Raising a lower bound with cutting planes, one fixed square at a time: one C–O π bond and two lone pairs of formaldehyde oxide with its C–O2–O3 angle at 180°

Formaldehyde oxide (CH₂O₂, SMILES C=[O+][O-], with its heavy atoms numbered from the left), with its C–O2–O3 angle set to 180°. It lies in the xy plane. Bond lengths in Å: C–O2 1.25. We keep 6 electrons in 4 atom-centred combinations of RHF/def2-SVP orbitals, and freeze the other 18. They are 1 = pz(C), 2 = pz(O2), 3 = p(O3), 4 = pz(O3).

Let a_p and b_p remove an up and a down electron from orbital p, and E_pq = a_p†a_q + b_p†b_q. Then H = Σ h_pq E_pq + ½ Σ (pq|rs) (E_pq E_rs − δ_qr E_ps) is defined by these rounded integrals, with h_pq = h_qp and (pq|rs) = (qp|rs) = (rs|pq). Any others are set to zero. That can drop small repulsion integrals. With that and the rounding, this H is only a model of the active space. Energies are in millihartree.
h11 = −1643, h22 = −2652, h33 = −3145, h44 = −3148, h12 = −123, h14 = 2, h24 = −106
(11|11) = 616, (11|22) = 368, (11|33) = 200, (11|44) = 201, (22|22) = 840, (22|33) = 360, (22|44) = 368, (33|33) = 794, (33|44) = 713, (44|44) = 791
(12|12) = 6, (24|24) = 4, (34|34) = 40
(11|12) = −3, (11|14) = 8, (11|24) = −7, (22|12) = −15, (22|24) = −13, (33|12) = −6, (33|14) = 6, (33|24) = −2, (44|12) = −7, (44|14) = 7, (44|24) = −2

E₀ is the lowest energy of this finite-basis H for 6 electrons with total spin 0. ⟨H⟩ is linear in the moments γ_pq = ⟨E_pq⟩ and Γ(pq|rs) = ⟨E_pq E_rs⟩ − δ_qr γ_ps, the spin-free one- and two-electron reduced density matrices (RDMs). As H is real, we can take the state to be real, with γ_pq = γ_qp and Γ(pq|rs) = Γ(rs|pq) = Γ(qp|sr). Minimizing ⟨H⟩ over all values of the moments that meet a chosen set of necessary conditions is a semidefinite program, and gives a lower bound (the variational 2-RDM method, or bootstrap).

Our operators are the excitations E_pq, the triplet excitations M_pq = √6 b_p†a_q, the singlet pairs S_pq = b_q a_p + b_p a_q, the triplet pairs T_pq = √6 a_q a_p, the hole pairs S† and T†, and c_p = √2 a_p and c†. The square roots only clear fractions. Averaging a state over all directions of its spin leaves γ and Γ unchanged, so we always do so, for trial states too. Then γ and Γ determine the averages of our operators' products. Normal ordering gives
⟨E_pq†E_rs⟩ = δ_pr γ_qs + Γ(qp|rs)
⟨M_pq†M_rs⟩ = 3δ_pr γ_qs − Γ(qp|rs) − 2Γ(qs|rp)
⟨S_pq†S_rs⟩ = Γ(pr|qs) + Γ(ps|qr)
⟨T_pq†T_rs⟩ = Γ(pr|qs) − Γ(ps|qr)
⟨c_p†c_q⟩ = γ_pq
For holes, replace γ_pq by 2δ_pq − γ_pq, and add 2δ_pq w_rs + 2δ_rs w_pq − δ_ps w_rq − δ_rq w_ps to each Γ(pq|rs), where w = δ − γ.

The N-representability conditions that we impose are:
- Sum rules, two for the number of electrons and one for the total spin: R = Σ γ_pp − 6, R_pq = Σ_r Γ(pq|rr) − 5γ_pq and V_pq = Σ_r Γ(pr|rq) + γ_pq are zero.
- Box bounds: 0 ≤ γ_pp ≤ 2, 0 ≤ Γ(pp|qq) ≤ 4, and any other γ is within ±1 and Γ within ±2.
- ⟨A†A⟩ ≥ 0 for each single operator A above.
- The square O†O has ⟨O†O⟩ ≥ 0 for every real combination O of the operators in a chosen basis, so that their moment matrix ⟨A†B⟩ is positive semidefinite. It has a block for each type of operator, and the constant 1 counts as type E. Complete blocks give the P (S, T), Q (S†, T†) and G (E, M) conditions. With only two holes, Q alone would already be exact.

This H is small enough to diagonalize, so we do that first. To make a trial state, we take the main kets of the exact lowest state, and optimize and round their amplitudes. This trial state, which we don't normalize, gives an upper bound. In its kets, pq creates the singlet pair a_p†b_q† + a_q†b_p†, and pp creates a_p†b_p†.
ψ = 50|12 33 44⟩ + 44|22 33 44⟩ − 30|14 22 33⟩ + 21|11 33 44⟩ + 15|11 24 33⟩ + 4|11 22 33⟩
Its energy is U ≈ −10191.351, and its correlation energy, counted from the determinant of its most occupied natural orbitals, is 40. The orbitals hold 0.89, 1.34, 2.00 and 1.76 electrons, each rounded separately. By the gap we mean U minus the lower bound, and by a gain or loss a rise or fall of the lower bound. We also solve with complete blocks beforehand, and use that bound and E₀ to judge our progress and decide when to stop.

We start with the operators that act only within orbitals {1, 2}:
Block E: 1, E11, E12, E21, E22
Block M: M11, M12, M21, M22
Block S: S11, S12, S22
Block S†: S11†, S12†, S22†
Block T: T12
Block T†: T12†
Block c: c1, c2
Block c†: c1†, c2†
The bound is then −10577.

Instead of enlarging the basis, we now add cutting planes: single conditions ⟨O†O⟩ ≥ 0, in which O has up to 4 terms with fixed coefficients. The most violated cut on a few operators is the lowest eigenvector of their moment matrix at the minimizer. We also try 1 − θ times that matrix plus θ times the trial state's, which favours an O that nearly annihilates ψ. The eigenvectors are scaled and rounded to integers.

If the square averages to −v at the minimizer and to s in ψ, then moving the minimizer a fraction v/(v + s) of the way to ψ satisfies the cut. So its gain has the ceiling gap × v/(v + s). At each step we search all the operators, in the basis or not, for small sets that give a violated cut, and shortlist up to ten by cheap estimates that use ψ. We make their cuts for θ = 0, 0.5, 0.8 and 0.95, and discard any that the minimizer satisfies. We try the rest by solving again, and keep the best. Those that we show or work through are picked afterwards: the winner, and a random sample that favours cuts from the same set. Choices are made before rounding, and ties or very near ties are broken arbitrarily. Gains, losses and computed bounds follow from the rounded gaps, so a very small gain or loss shows as zero. Moments, matrix entries, weights and other diagnostics are each rounded from unrounded values, so they can disagree in the last digits, or show as zero when small. Numbers are computed in floating point unless they are called proved. Proved bounds are rounded outwards, and the windows between them come from the printed numbers, as do percentages. By the minimizer we mean the optimal moments, taken near their analytic centre if they aren't unique.

The dual solution is a certificate: it writes ⟨H⟩ as the bound plus nonnegative terms, such as weighted squares. A term's slack is its value in ψ, so the slacks add up to the gap and show where the bound, or ψ, falls short. In a tight certificate, an operator's square can therefore have a large weight only if the operator nearly annihilates ψ. A certificate's split into squares isn't unique, so squares that we quote in different places can come from different splits.

Step 1. The gap is 386. We try 11 cuts, and show 4.
Slack in each block or other part of the certificate, leaving out any that rounds to zero: box bounds 345, single operators 31, E 2, M 3, S 2, S† 1, T 2.
Terms with most slack, taking at most one from each block: 232(1 − γ24) has 142; 40(2 + Γ(34|34)) has 80; 22(2 − Γ(22|24)) has 37.
The minimizer has Γ(34|34) = −2 (0.00 in ψ; coefficient 40 in ⟨H⟩, counting every term with this moment). For A = S33† and B = S44†,
⟨A†A⟩ = 4 − 4γ33 + 2Γ(33|33) = 0
⟨A†B⟩ = 2Γ(34|34) = −4, ⟨B†B⟩ = 4 − 4γ44 + 2Γ(44|44) = 0
In ψ, these entries are 0; 0, 0.01.
θ | O | ⟨O†O⟩ | in ψ | ceiling | gain
0 | A + B | −8.0 | 0.01 | 386 | 80
0.95 | 2 E42 − 1 | −3.0 | 0.58 | 323 | 113
0.95 | 3 E42 + 2 E24 − E22 | −43 | 2.9 | 362 | 15
0 | 3 c4† + 2 c2† | −9.1 | 0.09 | 382 | 173
We keep the square of 3 c4† + 2 c2†. The operator c2† + 1.7 c4† puts an electron into the combination of orbitals φ2 + 1.7φ4 (where φ_p is orbital p), which already holds 2.00 electrons. So its square averages to only 0.018 in ψ, against 0.66 for c2† alone.

Step 2. The gap is 213.0. We try 12 cuts, and show 5.
Slack by part: box bounds 199, single operators 8, E 1, M 1, S 1, T 1, cuts 2.
The minimizer has Γ(34|34) = −2 (0.00 in ψ; coefficient 40 in ⟨H⟩). For A = E34 and B = E43,
⟨A†A⟩ = γ44 + Γ(34|43) = 0
⟨A†B⟩ = Γ(34|34) = −2, ⟨B†B⟩ = γ33 + Γ(34|43) = 0
In ψ, these entries are 0; 0, 0.24.
θ | O | ⟨O†O⟩ | in ψ | ceiling | gain
0 | A + B | −4.0 | 0.24 | 201 | 80.0
0.95 | 2A + B | −8.0 | 0.24 | 207 | 80.0
0 | M34 − M43 | −12 | 0.7 | 201 | 80.0
0.5 | 2 S24† − S12† − S22† | −32 | <0.1 | 213 | 56.4
0.5 | S33† + S44† | −8.0 | 0.01 | 213 | 80.0
We keep the square of E34 + E43. Since E34 puts an electron into the nearly full p(O3), it nearly annihilates ψ, and its square averages to about 0 there.

Step 3. The gap is 133.0. We try 16 cuts, and show 6.
Slack by part: box bounds 118, single operators 6, E 1, cuts 6, M 1, S 1.
The minimizer has Γ(22|24) = 2 (0.32 in ψ; coefficient −26 in ⟨H⟩) and Γ(14|22) = 2 (−0.75 in ψ; coefficient 0 in ⟨H⟩). For A = S24†, B = S12† and C = S22†,
⟨A†A⟩ = 2 − γ22 − γ44 + Γ(22|44) + Γ(24|42) = 0
⟨A†B⟩ = −γ14 + Γ(12|24) + Γ(14|22) = 4.67, ⟨B†B⟩ = 2 − γ11 − γ22 + Γ(11|22) + Γ(12|21) = 1.39
⟨A†C⟩ = −2γ24 + 2Γ(22|24) = 3.46, ⟨B†C⟩ = −2γ12 + 2Γ(12|22) = −0.57, ⟨C†C⟩ = 4 − 4γ22 + 2Γ(22|22) = 0.23
In ψ, these entries are 0.093; 0.31, 1.04; −0.13, −0.436, 0.18.
θ | O | ⟨O†O⟩ | in ψ | ceiling | gain
0 | 2A − B − C | −32 | <0.1 | 133 | 56.4
0.5 | E22 − E24 − E42 | −10 | 1.1 | 120 | 27.2
0.5 | M12 + M22 + M42 | −24 | 0.6 | 130 | 45.8
0.95 | M22 + M41 + M42 | −23 | 0.1 | 132 | 40.1
0 | 2 S24 − S12 − S22 | −23 | 7.8 | 99 | 28.6
0.95 | 2 S24† − S22† | −14 | 1.1 | 123 | 37.3
We keep the square of 2 S24† − S12† − S22†. The operator S12† − 2.3 S24† puts an electron into the combination of orbitals φ1 − 2.3φ4, which already holds 1.96 electrons. So its square averages to only 0.10 in ψ, against 1.0 for S12† alone.

Step 4. The gap is 76.6. We try 13 cuts, and show 6.
Terms with most slack: 11(2 − Γ(13|34)) has 17; 10(2 − Γ(11|24)) has 15; 7.4(2 + Γ(14|22)) has 9.
The minimizer has Γ(11|24) = 2 (0.47 in ψ; coefficient −14 in ⟨H⟩) and Γ(24|24) = −2 (0.02 in ψ; coefficient 4 in ⟨H⟩). For A = E11, B = E24 and C = E42,
⟨A†A⟩ = γ11 + Γ(11|11) = 0.93
⟨A†B⟩ = Γ(11|24) = 2, ⟨B†B⟩ = γ44 + Γ(24|42) = 0.82
⟨A†C⟩ = Γ(11|24) = 2, ⟨B†C⟩ = Γ(24|24) = −2, ⟨C†C⟩ = γ22 + Γ(24|42) = 0
In ψ, these entries are 1.081; 0.467, 0.703; 0.467, 0.0174, 0.283.
θ | O | ⟨O†O⟩ | in ψ | ceiling | gain
0 | A − B − C | −10 | 0.2 | 75 | 21.6
0.95 | 3C − 2A + 2B | −57 | 0.6 | 76 | 20.5
0 | E13 − E43 | −2.8 | 0.43 | 66 | 15.5
0.8 | 6 M33 + M14 | −20 | 2.8 | 67 | 9.4
0.95 | 2 M33 + M41 | −8.0 | 0.15 | 75 | 11.0
0.95 | 2 M41 + M44 | −34 | 1.0 | 74 | 4.6
We keep the square of E11 − E24 − E42. To see why E42 and E11 go together, note that E42|14 22 33⟩ = −E11|12 33 44⟩. These kets have amplitudes −30 and 50 in ψ, so they cancel in E42 − 0.6 E11. Its square averages to 0.11 in ψ, against 0.28 for E42 alone.

Step 5. The gap is 55.0. We try 13 cuts, and show 6.
Terms with most slack: 11(2 − Γ(13|34)) has 17; 7.4(2 + Γ(14|22)) has 9.
The minimizer has Γ(13|34) = 2 (0.45 in ψ; coefficient 0 in ⟨H⟩). For A = E13 and B = E43,
⟨A†A⟩ = γ33 + Γ(13|31) = 1.18
⟨A†B⟩ = Γ(13|34) = 2, ⟨B†B⟩ = γ33 + Γ(34|43) = 0
In ψ, these entries are 1.1067; 0.4542, 0.2366.
θ | O | ⟨O†O⟩ | in ψ | ceiling | gain
0 | A − B | −2.8 | 0.43 | 48 | 15.5
0.5 | 2B − A | −6.8 | 0.24 | 53 | 18.8
0.95 | 3 E41 + E22 | −10 | 1.4 | 48 | 8.1
0.8 | 6 M33 + M14 | −20 | 2.8 | 48 | 9.4
0.95 | 2 M33 + M41 | −8.0 | 0.15 | 54 | 11.0
0.95 | 2 M41 + M44 | −34 | 1.0 | 53 | 4.6
We keep the square of 2 E43 − E13. The operator E13 − 2.3 E43 puts an electron into the combination of orbitals φ1 − 2.3φ4, which already holds 1.96 electrons. So its square averages to only 0.27 in ψ, against 1.1 for E13 alone.

Step 6. The gap is 36.2. We try 19 cuts, and show 6.
Slack by part: box bounds 25.6, single operators 1.8, E 0.1, cuts 7.9, M 0.4, S 0.1, S† 0.3.
Terms with most slack: 7.4(2 + Γ(14|22)) has 9; 8.4(2 + Γ(14|33)) has 9; the square of E34 + E43 with weight 20 has 5.
The minimizer has Γ(14|44) = 2 (−0.43 in ψ; coefficient 14 in ⟨H⟩) and Γ(11|14) = −2 (−0.18 in ψ; coefficient 16 in ⟨H⟩). For A = M41, B = M44 and C = M11,
⟨A†A⟩ = 3γ11 − 2Γ(11|44) − Γ(14|41) = 0
⟨A†B⟩ = 3γ14 − 3Γ(14|44) = −8.40, ⟨B†B⟩ = 3γ44 − 3Γ(44|44) = 0
⟨A†C⟩ = −3Γ(11|14) = 6, ⟨B†C⟩ = −Γ(11|44) − 2Γ(14|41) = 0, ⟨C†C⟩ = 3γ11 − 3Γ(11|11) = 2.11
In ψ, these entries are 0.15; −0.07, 0.70; 0.54, −0.56, 2.12.
θ | O | ⟨O†O⟩ | in ψ | ceiling | gain
0 | 2A + 2B − C | −89 | 5.0 | 34 | 4.4
0.8 | 2A − C + B | −55 | 2.1 | 35 | 4.4
0.95 | 3A − C + B | −84 | 1.6 | 36 | 4.4
0.5 | 2 E11 + 2 E14 − E44 | −25 | 3.4 | 32 | 3.7
0 | 2 E14 + 2 E22 − E44 | −18 | 3.6 | 30 | 7.7
0.95 | 2 M43 − M13 | −11 | 0.7 | 34 | 3.0
We keep the square of 2 E14 + 2 E22 − E44. Note that E22|12 33 44⟩ = 0.5 E44|12 33 44⟩. So this ket of ψ is annihilated by E22 − 0.5 E44. Its square averages to 0.68 in ψ, against 2.1 for E22 alone.

Step 7. The gap is 28.53. We try 16 cuts, and show 6.
The minimizer has Γ(24|24) = 2 (0.02 in ψ; coefficient 4 in ⟨H⟩). For A = S22† and B = S44†,
⟨A†A⟩ = 4 − 4γ22 + 2Γ(22|22) = 0.17
⟨A†B⟩ = 2Γ(24|24) = 4, ⟨B†B⟩ = 4 − 4γ44 + 2Γ(44|44) = 0
In ψ, these entries are 0.18; 0.035, 0.01.
θ | O | ⟨O†O⟩ | in ψ | ceiling | gain
0 | A − B | −7.8 | 0.12 | 28.1 | 1.96
0.95 | 2B − A | −16 | 0.1 | 28.4 | 1.98
0.5 | 3 E42 − 2 E11 | −11 | 1.3 | 25.5 | 0.85
0.95 | 2 M44 − M14 | −18 | 0.4 | 27.9 | 0.11
0.5 | M24 + M42 | −10 | 2.3 | 23.2 | 1.60
0 | 3 c1 − 2 c2 + 2 c4 | −3.7 | 2.7 | 16.5 | 1.04
We keep the square of 2 S44† − S22†.

Step 8. The gap is 26.55. We try 13 cuts, and show 6.
Terms with most slack: 7.0(2 + Γ(14|33)) has 8; the square of E34 + E43 with weight 20 has 5; 7.0(1 + γ14) has 3.8.
The minimizer has γ14 = −1 (−0.45 in ψ; coefficient 4 in ⟨H⟩). For A = c1, B = c2 and C = c4,
⟨A†A⟩ = γ11 = 0.938
⟨A†B⟩ = γ12 = 0.741, ⟨B†B⟩ = γ22 = 1.35
⟨A†C⟩ = γ14 = −1, ⟨B†C⟩ = γ24 = 0.432, ⟨C†C⟩ = γ44 = 1.714
In ψ, these entries are 0.893; 0.767, 1.343; −0.454, 0.39, 1.76.
θ | O | ⟨O†O⟩ | in ψ | ceiling | gain
0 | 3A − 2B + 2C | −3.7 | 2.7 | 15.3 | 1.06
0.5 | 4A − 3B + 2C | −5.0 | 3.1 | 16.4 | 0.09
0 | 2 E41 + E44 | −6.8 | 1.5 | 21.8 | 0.13
0.95 | 2 M44 − M14 | −18 | 0.4 | 26.0 | 0.13
0 | 3 T12 − 2 T24 | −21 | 3.3 | 22.9 | 0.14
0 | 3 c4† − 2 c1† | −5.2 | 1.1 | 21.9 | 0.16
We keep the square of 3 c1 − 2 c2 + 2 c4.

Step 9. The gap is 25.49. We try 15 cuts, and show 6.
Slack by part: box bounds 11.3, single operators 1.8, E 0.2, cuts 11.2, M 0.2, S 0.1, S† 0.6, c† 0.1.
The minimizer has γ44 = 1 (1.76 in ψ) and Γ(34|34) = −0.5 (0.00 in ψ; coefficient 40 in ⟨H⟩). For A = E34 and B = E43,
⟨A†A⟩ = γ44 + Γ(34|43) = 0
⟨A†B⟩ = Γ(34|34) = −0.5, ⟨B†B⟩ = γ33 + Γ(34|43) = 1
In ψ, these entries are 0; 0, 0.24.
θ | O | ⟨O†O⟩ | in ψ | ceiling | gain
0 | 2A + B | −1.0 | 0.24 | 20.6 | 2.39
0.5 | 3A + B | −2.0 | 0.24 | 22.8 | 2.39
0.8 | 4A + B | −3.0 | 0.24 | 23.6 | 2.39
0.95 | 8A + B | −7.0 | 0.24 | 24.6 | 2.39
0.8 | 2 E21 − 2 E44 + E33 | −18 | 2.4 | 22.5 | 2.17
0.8 | M31 − M32 | −6.7 | 0 | 25.5 | 1.39
We keep the square of 2 E34 + E43.

Step 10. The gap is 23.10. We try 10 cuts, and show 4.
The minimizer has Γ(14|33) = −2 (−0.91 in ψ; coefficient 12 in ⟨H⟩). For A = S13† and B = S34†,
⟨A†A⟩ = 2 − γ11 − γ33 + Γ(11|33) + Γ(13|31) = 0
⟨A†B⟩ = −γ14 + Γ(13|34) + Γ(14|33) = −1.07, ⟨B†B⟩ = 2 − γ33 − γ44 + Γ(33|44) + Γ(34|43) = 0
In ψ, these entries are 0; 0, 0.
θ | O | ⟨O†O⟩ | in ψ | ceiling | gain
0 | A + B | −2.1 | 0 | 23.1 | 6.76
0.5 | 2 M43 − M13 | −11 | 0.7 | 21.7 | 5.79
0 | M31 − M34 | −3.6 | 0 | 23.1 | 5.94
0.95 | 3 S14† − 2 S11† | −59 | <0.1 | 23.1 | 1.65
We keep the square of S13† + S34†. Since S34† puts an electron into the nearly full p(O3), it nearly annihilates ψ, and its square averages to about 0 there.

Step 11. The gap is 16.34. We try 17 cuts, and show 4.
The minimizer has Γ(11|14) = 1.74 (−0.18 in ψ; coefficient 16 in ⟨H⟩). For A = M11 and B = M14,
⟨A†A⟩ = 3γ11 − 3Γ(11|11) = 2.18
⟨A†B⟩ = 3γ14 − 3Γ(11|14) = −7.33, ⟨B†B⟩ = 3γ44 − 2Γ(11|44) − Γ(14|41) = 2.54
In ψ, these entries are 2.12; −0.82, 2.76.
θ | O | ⟨O†O⟩ | in ψ | ceiling | gain
0 | A + B | −10 | 3.2 | 12.4 | 0.98
0.5 | 3 E41 − 2 E11 + 2 E22 | −36 | 1.8 | 15.6 | 0.82
0.95 | 2 M44 − M14 − M41 | −33 | 0.6 | 16.0 | 0.21
0 | M12 − M42 | −4.9 | 0.54 | 14.7 | 1.54
We keep the square of M12 − M42. Note that M42|14 22 33⟩ = −M12|22 33 44⟩. These kets have amplitudes −30 and 44 in ψ, so they cancel in M42 − 0.68 M12. Its square averages to 0.17 in ψ, against 0.57 for M42 alone.

Steps 12 to 16, showing only what we keep:
step | gap | θ | O | ⟨O†O⟩ | in ψ | ceiling | gain
12 | 14.80 | 0.8 | 2 E44 − E12 − E21 − E33 | −17 | 0.9 | 14.1 | 0.50
13 | 14.30 | 0 | 2 E42 − E12 | −4.0 | 0.32 | 13.2 | 1.34
14 | 12.96 | 0.8 | 9 E34 + E43 | −1.9 | 0.24 | 11.5 | 3.77
15 | 9.19 | 0.95 | 6 E11 − 5 E44 + 4 E14 + 4 E22 | −61 | 5.7 | 8.4 | 1.38
16 | 7.81 | 0.8 | 3 S14† − 2 S11† | −3.5 | <0.01 | 7.8 | 0.04

With 16 cuts, the bound is −10199.12 and the gap is 7.77. We stop here to keep the program small. These are the cuts' weights in the final certificate, and what each is now worth:
step | gain when added | weight now | loss if removed now
1 | 173 | 21 | 184.6
2 | 80.0 | 0 | 0.00
3 | 56.4 | 2.8 | 40.8
4 | 21.6 | 2.5 | 22.16
5 | 18.8 | 4.4 | 25.6
6 | 7.7 | 0 | 0.00
7 | 1.98 | 0.13 | 1.98
8 | 1.06 | 0.38 | 0.03
9 | 2.39 | 0 | 0.00
10 | 6.76 | 2.6 | 5.66
11 | 1.54 | 0 | 0.00
12 | 0.50 | 0.17 | 1.75
13 | 1.34 | 0.33 | 2.00
14 | 3.77 | 2.2 | 4.12
15 | 1.38 | 0.13 | 1.42
16 | 0.04 | 0.39 | 0.04
Putting the cuts' terms into the basis instead (16 more operators), so that the solver can choose the coefficients, leaves a gap of 0.408.

Completing every block, which gives all of P, Q and G, would leave a gap of 0.029. Adding the T1 and T2 conditions as well, ⟨O†O + OO†⟩ ≥ 0 for every cubic O, would leave 0.029.

For a proof in whole numbers, we take the conditions that we chose, and leave out operators or split blocks wherever that loses little. We then search for whole numbers near their sum-of-squares certificate for 40⟨H⟩, by lattice reduction and simulated annealing, having found nothing good enough for 2⟨H⟩, 4⟨H⟩, 10⟨H⟩ or 20⟨H⟩. Each Gram matrix Z below is given by its lower triangle. It is positive semidefinite, since in Gaussian elimination every pivot is positive, and so Σ Z_AB ⟨A†B⟩ ≥ 0.

M21: 3468
M11: 1943 1089
M22: 942 528 274
M12: 477 267 148 85
Pivots: 3468, 0.40, 18, 0.07

S11†: 3689
S12†: 3381 3357
S22†: 772 1351 1766
Pivots: 3689, 258, 1.4

Single squares, with |O|² = O†O: 100|E11 − E24 − E42|² + 170|2 E43 − E13|² + 7|2 E44 − E12 − E21 − E33|² + 10|2 E42 − E12|² + 89|9 E34 + E43|² + 5|6 E11 − 5 E44 + 4 E14 + 4 E22|² + 7723|S44†|² + 10991|S34†|² + 8028|S33†|² + 402|S23†|² + 110|2 S24† − S12† − S22†|² + 5|2 S44† − S22†|² + 15|3 S14† − 2 S11†|² + 100|S13† + S34†|² + 14438|T34†|² + 177|T24†|² + 20|3 c1 − 2 c2 + 2 c4|² + 833|3 c4† + 2 c2†|²
Sum rules: −29741 R + 6538 R11 − 504 R12 + 280 R14 + 12636 R22 − 160 R24 + 1362 R33 + 1667 R44 + 1271 V11 + 480 V14 + 1143 V22 − 1545 V33 − 1486 V44
Subtract the averages of all these from 40⟨H⟩. For example, these coefficients of 40⟨H⟩ split as follows:
γ12: −9840 = −680 (single squares) + 7254 (M) − 18928 (S†) + 2520 (sum rules) − 6 (remainder)
γ24: −8480 = −9276 (single squares) + 800 (sum rules) − 4 (remainder)
Γ(12|22): −1200 = 440 (single squares) − 6540 (M) + 5404 (S†) − 504 (sum rules)
Γ(12|33): −480 = 28 (single squares) − 504 (sum rules) − 4 (remainder)
Γ(12|44): −560 = −56 (single squares) − 504 (sum rules)
Γ(14|33): 480 = 200 (single squares) + 280 (sum rules)
Γ(34|43): 1600 = 4631 (single squares) − 3031 (sum rules)
The remainder is −404668 − 6γ12 − 4γ24 − 1631γ33 + Γ(11|22) − 4Γ(12|33) + 4Γ(13|31) + Γ(22|22) − 10Γ(33|44) − 2Γ(34|34), which by the box bounds is at least −408000.
So E₀ ≥ −408000/40. The computed bound was −10199.12, so this shorter proof gives up 0.88.

With the trial state, we have proved −10200.00 ≤ E₀ ≤ −10191.35, a window of 8.65, or 22% of ψ's correlation energy. Our earlier diagonalization gave E₀ ≈ −10191.38, so the lower bound is off by 8.62 and the upper by 0.03.